The magnetization curve of the spin-(½, 1, ½) Heisenberg isosceles triangular tube

Each cell n ∈ ℤ has spins aₙ, bₙ and cₙ of lengths ½, 1 and ½ (ħ = 1), and

H = H₀ − h Sᶻ_total, with H₀ = Σₙ [aₙ·aₙ₊₁ + bₙ·bₙ₊₁ + cₙ·cₙ₊₁ + 0.5 (aₙ·bₙ + bₙ·cₙ) + 2 aₙ·cₙ].

Bound M, the ground state's Sᶻ per cell, for h ≥ 0.

Bounds on energies, M and h are rounded outwards (lower ones down, upper ones up). Widths come from the printed bounds.

Let e(h) be the ground-state energy per cell. At h = 3.2, the translates of

K = a₂·a₃ + b₁·b₂ + c₁·c₂ + 0.5 a₂·b₂ + 0.5 b₂·c₂ + 2 a₂·c₂ − 2.75 aᶻ₂ − 0.45 aᶻ₃ − 1.5 bᶻ₁ − 1.7 bᶻ₂ − 0.5 cᶻ₁ − 2.7 cᶻ₂

add up to H. The lowest sectors of K begin at −4.755 for total Sᶻ = 0 (36 states), −5.1553 for 1 (30), −5.104 for 2 (17) and −4.631 for 3 (6). So e(3.2) ≥ −5.156.

Below, L ≤ e comes in the same way from clusters of up to ten spins, with optimized weights. These are separate certificates, which are not printed, and L(3.2) = −4.75 improves on the bound from K. A matrix-product state with ⟨H₀⟩ ≤ ε and magnetization m (both rounded safely) gives e ≤ U = ε − hm, rounded up. Reversing all spins shows that M ≥ 0 for h > 0. A ground state at h is a trial state at h′, so (h′ − h)M ≤ U(h) − L(h′), and the best h′ on each side gives the last column. A cluster certificate proves M = 2 for h > 4.619.

h | ε | m | U | L | proved M
0 | −3.1306 | 0 | −3.1306 | −3.257 | within ±0.25
0.4 | −3.1263 | 0.0113 | −3.1308 | −3.275 | 0 to 0.37
0.8 | −3.0671 | 0.1114 | −3.1562 | −3.331 | 0 to 0.52
1.2 | −2.9796 | 0.199 | −3.2184 | −3.426 | 0 to 0.69
1.6 | −2.6558 | 0.4277 | −3.3401 | −3.571 | 0.05 to 0.84
2 | −2.3231 | 0.6129 | −3.5489 | −3.776 | 0.18 to 0.99
2.4 | −1.9356 | 0.789 | −3.8292 | −4.044 | 0.33 to 1.16
2.8 | −1.4747 | 0.9663 | −4.1803 | −4.34 | 0.50 to 1.33
3.2 | −0.9384 | 1.145 | −4.6024 | −4.75 | 0.69 to 1.48
3.6 | −0.3239 | 1.3257 | −5.0964 | −5.243 | 0.94 to 1.60
4 | 0.4198 | 1.5212 | −5.665 | −5.786 | 1.14 to 1.77
4.4 | 1.6056 | 1.8019 | −6.3227 | −6.373 | 1.34 to 1.95
4.8 | 2.5 | 2 | −7.1 | −7.1 | 2

The trial magnetization rises at every step of this grid until it saturates.

At h = 2.4, the rows 1.2 and 3.2 give (−3.426 + 3.8292)/1.2 ≤ M ≤ (−3.8292 + 4.75)/0.8. That interval depends on the cluster (a run of sites in the order a₁, b₁, c₁, a₂, …) as follows.

best of up to three clusters of each length, by the sum of both L | L(1.2) | L(3.2) | M(2.4) | width, as a part of saturation | time
a₁…c₂ | −4.032 | −5.092 | 0 to 1.58 | 79% | 0.1 s
b₁…b₃ | −3.676 | −4.923 | 0.12 to 1.37 | 63% | 0.4 s
a₁…b₃ | −3.53 | −4.828 | 0.24 to 1.25 | 51% | 1 s
a₁…c₃ | −3.439 | −4.752 | 0.32 to 1.16 | 42% | 2 s
first table (up to 10 spins) | −3.426 | −4.75 | 0.33 to 1.16 | 42% | 3 s

The rounded table can't prove an exactly flat plateau, but it limits how wide one can be. A state of magnetization M has ⟨H₀⟩ ≥ L + hM for every row of the first table. To be a ground state it must lie at or below every trial energy, which is possible only between the fields listed here for chosen values of M.

M | ⟨H₀⟩ ≥ | lowest h | highest h
0 | −3.257 | 0 | (−2.9796 + 3.257)/0.199 ≤ 1.40
1 | −1.54 | (−1.54 + 2.3231)/(1 − 0.6129) ≥ 2.02 | (−0.3239 + 1.54)/(1.3257 − 1) ≤ 3.74